Casimir bounds for V₉Cr as a polyhedron of 10 triangles and 3 quadrilaterals

Site 1 is Cr³⁺ (s = 3/2); sites 2…10 are V⁴⁺ (s = 1/2). H = Σ J Sᵢ·Sⱼ over 21 bonds (model values, cm⁻¹):
J = 120 on the path 2–3–…–10, 2–4, 2–8, 3–7, 5–7, 5–8, 5–9, 6–9, 6–10, 7–10, 8–10
J = 30 on 1–2, 1–3, 1–4
Bound E₀, the lowest of its 2048 energies, by splitting H into solvable pieces.

Bounds are rounded outwards (lower ones down, upper ones up). Gaps, the slack and its shares come from the printed numbers.

If H is a sum of pieces, E₀ is at least the sum of their lowest eigenvalues. S(A) sums the spins on the sites A, so S(A)² = Σ s(s+1) + 2Σ Sᵢ·Sⱼ. Two such spins of sizes a and b, coupled to c (written a ⊗ b → c), have S(A)·S(B) = [c(c+1) − a(a+1) − b(b+1)]/2. Images are under the 6 symmetries generated by (2 3)(6 9)(7 8) and (3 4)(5 7)(9 10).

Minimizing each bond, E₀ ≥ −3×30×(1/2)×(3/2 + 1) − 18×120×(1/2)×(1/2 + 1) = −1732.5. That would need S₅·S(4,6,7,8,9) = −5×0.75 = −3.75, below its minimum −1.75.

A star is a site with some of its neighbours. A linear program shares the couplings among stars:
  60 S₅·S(4,6,7,8,9) ≥ −60×(1/2)×(5/2 + 1) = −105; likewise S₇·S(3,5,6,8,10) and S₈·S(2,5,7,9,10)
  30 S₂·S(1,3,4,8) ≥ −30×(1/2)×(3 + 1) = −60; likewise S₃·S(1,2,4,7) and S₄·S(1,2,3,5)
  60 S₆·S(5,7,9,10) ≥ −60×(1/2)×(2 + 1) = −90; likewise S₉·S(5,6,8,10) and S₁₀·S(6,7,8,9)
  30 S₂·S(3,4,8) ≥ −30×(1/2)×(3/2 + 1) = −37.5; likewise S₃·S(2,4,7) and S₄·S(2,3,5)
Pairs in several pieces get their full J: 4×30 = 120 on 2–3; 60 + 2×30 = 120 on 2–8; 2×60 = 120 on 5–6, 5–7, 6–9 (and pairs equivalent by symmetry). So E₀ ≥ −3×105 − 3×60 − 3×90 − 3×37.5 = −877.5. No weights do better: ⟨Sᵢ·Sⱼ⟩ = −0.75 on 1–2, 1–3, 1–4; −0.5 on 2–3, 2–4, 3–4, 5–6, 5–9, 6–7, 7–10, 8–9, 8–10; −0.25 on 2–8, 3–7, 4–5, 5–7, 5–8, 6–9, 6–10, 7–8, 9–10 obeys all such inequalities at this energy. But it makes S(2,3,4)² = 2.25 + 2×(−3×0.5) = −0.75, below its minimum 0.75.

Adding triangles and tetrahedra:
  60 S₅·S(4,6,7,8,9) ≥ −60×(1/2)×(5/2 + 1) = −105; likewise S₇·S(3,5,6,8,10) and S₈·S(2,5,7,9,10)
  15 S(1,2,3,4)² ≥ 0
  60 S₅·S(4,6,9) ≥ −60×(1/2)×(3/2 + 1) = −75; likewise S₇·S(3,6,10) and S₈·S(2,9,10)
  45 S(2,3,4)² ≥ 45×(1/2)×(3/2) = 33.75
  60 S(6,9,10)² ≥ 60×(1/2)×(3/2) = 45
Pairs in several pieces get their full J: 90 + 30 = 120 on 2–3; 2×60 = 120 on 2–8, 5–6, 5–7 (and pairs equivalent by symmetry). Subtract the squares' s(s+1) terms, 360×0.75 + 15×3.75 = 326.25. So E₀ ≥ −3×105 − 3×75 + 33.75 + 45 − 326.25 = −787.5. Bicliques such as S(5,10)·S(6,7,8,9) gain nothing.

S(A)², S(B)² and S(A)·S(B) commute, so mixed pieces are solvable too, bonded or not:
  30 S(2,3,4)·S(1,5,7,8) + (2570/51) S(2,3,4)² + (5/2) S(1,5,7,8)² is least at 1/2 ⊗ 3 → 5/2: 30×(−2) + (2570/51)×(3/4) + (5/2)×12 = 265/34
  (2150/51) S₅·S(4,6,7,8,9) + (215/51) S(4,6,7,8,9)² is least at 1/2 ⊗ 5/2 → 2: (2150/51)×(−7/4) + (215/51)×(35/4) = −7525/204 [3 images]
  (440/51) S(5,6)·S(4,7,9) + (550/51) S(5,6)² is least at 1 ⊗ 3/2 → 1/2: (440/51)×(−5/2) + (550/51)×2 = 0 [6 images]
  −5 S₁·S(5,7,8) + (5/2) S(5,7,8)² is least at 3/2 ⊗ 3/2 → 3: −5×(9/4) + (5/2)×(15/4) = −15/8
  (520/17) S₅·S(4,6,9) + (260/51) S(4,6,9)² is least at 1/2 ⊗ 3/2 → 1: (520/17)×(−5/4) + (260/51)×(15/4) = −325/17 [3 images]
  −(1390/51) S₂·S(9,10) + (695/102) S(9,10)² is least at 1/2 ⊗ 1 → 3/2: −(1390/51)×(1/2) + (695/102)×2 = 0 [3 images]
  −(1960/51) S₅·S(2,3) + (490/51) S(2,3)² is least at 1/2 ⊗ 1 → 3/2: −(1960/51)×(1/2) + (490/51)×2 = 0 [3 images]
  (3595/102) S(6,9,10)² ≥ (3595/102)×(1/2)×(3/2) = 3595/136
  −(860/51) S₅·S₁₀ ≥ −(860/51)×(1/2)×(1/2) = −215/51; likewise S₆·S₈ and S₇·S₉
Pairs in several pieces get their full J: 5 − 5 = 0 on 1–5; 5140/51 + 980/51 = 120 on 2–3; 30 + 430/51 − 1960/51 = 0 on 2–5; 2150/51 + 520/17 + 30 + 2×440/51 = 120 on 2–8; 520/51 + 440/51 + 430/51 − 1390/51 = 0 on 2–9; 2150/51 + 520/17 + 1100/51 + 2×440/51 + 430/51 = 120 on 5–6; 2×2150/51 + 2×440/51 + 430/51 + 2×5 = 120 on 5–7; 2×430/51 − 860/51 = 0 on 5–10; 3595/51 + 695/51 + 520/51 + 2×440/51 + 430/51 = 120 on 6–9 (and pairs equivalent by symmetry). Subtract the squares' s(s+1) terms, (20705/34)×(3/4) + (5/2)×(15/4) = 31695/68. So E₀ ≥ 265/34 − 3×7525/204 − 15/8 − 3×325/17 + 3595/136 − 3×215/51 − 31695/68 = −10445/17.

Any state's mean energy bounds E₀ from above. A collinear state with 3, 4, 6, 8 down frustrates 1–2, 3–4, 5–7, 5–9, 7–10, 9–10 and gives −13×30 − 2×22.5 + 22.5 + 5×30 = −262.5. In a coupled state Sᵢ acts as gᵢS(A) (projection theorem), with g = 1 at first. Joining A to B adds the energy K times the product S(A)·S(B), where K = Σ J gᵢgⱼ over the bonds between them:
  Align S(4,8) to 1: g = 1/2.
  Align S(5,10) to 1: g = 1/2.
  Align S(7,9) to 1: g = 1/2.
  S₁ with S₃, 3/2 ⊗ 1/2 → 1: product (2 − 3.75 − 0.75)/2 = −1.25, K = 30, energy −37.5.
  S(5,10) with S(7,9), 1 ⊗ 1 → 1: product (2 − 2 − 2)/2 = −1, K = 4×120×(1/2)×(1/2) = 120, energy −120; g scales by 1/2 and 1/2.
  S₂ with S(4,8), 1/2 ⊗ 1 → 1/2: product (0.75 − 0.75 − 2)/2 = −1, K = 2×120×(1/2) = 120, energy −120; g scales by (0.75 − 1)/0.75 = −1/3 and 4/3.
  S(5,7,9,10) with S₆, 1 ⊗ 1/2 → 1/2: product (0.75 − 2 − 0.75)/2 = −1, K = 4×120×(1/4) = 120, energy −120; g scales by (2 − 1)/0.75 = 4/3 and −1/3.
  S(2,4,8) with S(5,6,7,9,10), 1/2 ⊗ 1/2 → 0: product (0 − 0.75 − 0.75)/2 = −0.75, K = 5×120×(1/3)×(2/3) = 400/3, energy −100.
So E₀ ≤ −37.5 − 3×120 − 100 = −497.5, with S = 1 carried by S(1,3).

method | certified E₀ | relative gap to −550.58
21 bonds | ≥ −1732.50 | 215%
+ 148 stars | ≥ −877.50 | 59%
+ 13 triangles and tetrahedra | ≥ −787.50 | 43%
+ 36 bicliques | ≥ −787.50 | 43%
24 pieces as above | ≥ −614.42 | 12%
best mixed pieces found (0.3 s) | ≥ −604.84 | 9.9%
SDP, ⟨O†O⟩ ≥ 0 for O linear in the spins (12 moments, <0.1 s) | ≥ −956.24 | 74%
SDP, O quadratic (141 moments, 0.1 s) | ≥ −573.31 | 4.1%
collinear | ≤ −262.50 | 52%
coupled | ≤ −497.50 | 9.6%
diagonalization (blocks ≤ 125, <0.1 s) | −550.59 to −550.58 | 0

Uncertified ⟨Sᵢ·Sⱼ⟩, averaged over images, in one of the degenerate ground states (coupled state in brackets): −0.33 (−0.42) on 1–2, −0.20 (−0.17) on 2–3, −0.40 (−0.22) on 2–8, −0.21 (−0.22) on 5–6, −0.19 (−0.19) on 5–7, −0.24 (−0.25) on 6–9. The last split's slack, −550.58 + 614.42 = 63.84, divides among its pieces by how far their means in that state (from unrounded correlations) exceed their minima:
piece | mean | minimum | share with images
(520/17) S₅·S(4,6,9) + (260/51) S(4,6,9)² | −14.0 | −325/17 | 24%
30 S(2,3,4)·S(1,5,7,8) + (2570/51) S(2,3,4)² + 2.5 S(1,5,7,8)² | 18.8 | 265/34 | 17%
(440/51) S(5,6)·S(4,7,9) + (550/51) S(5,6)² | 1.8 | 0 | 17%
−(1960/51) S₅·S(2,3) + (490/51) S(2,3)² | 2.5 | 0 | 12%
(2150/51) S₅·S(4,6,7,8,9) + (215/51) S(4,6,7,8,9)² | −34.8 | −7525/204 | 10%
−(1390/51) S₂·S(9,10) + (695/102) S(9,10)² | 2.0 | 0 | 9%
−5 S₁·S(5,7,8) + 2.5 S(5,7,8)² | 1.8 | −1.875 | 6%
−(860/51) S₅·S₁₀ | −3.59 | −215/51 | 3%
(3595/102) S(6,9,10)² | 27.9 | 3595/136 | 2%

Diagonalization finds S = 1 for the ground state. It puts other total spins, led by 2, above −519.96, so at least 30.62 cm⁻¹ higher.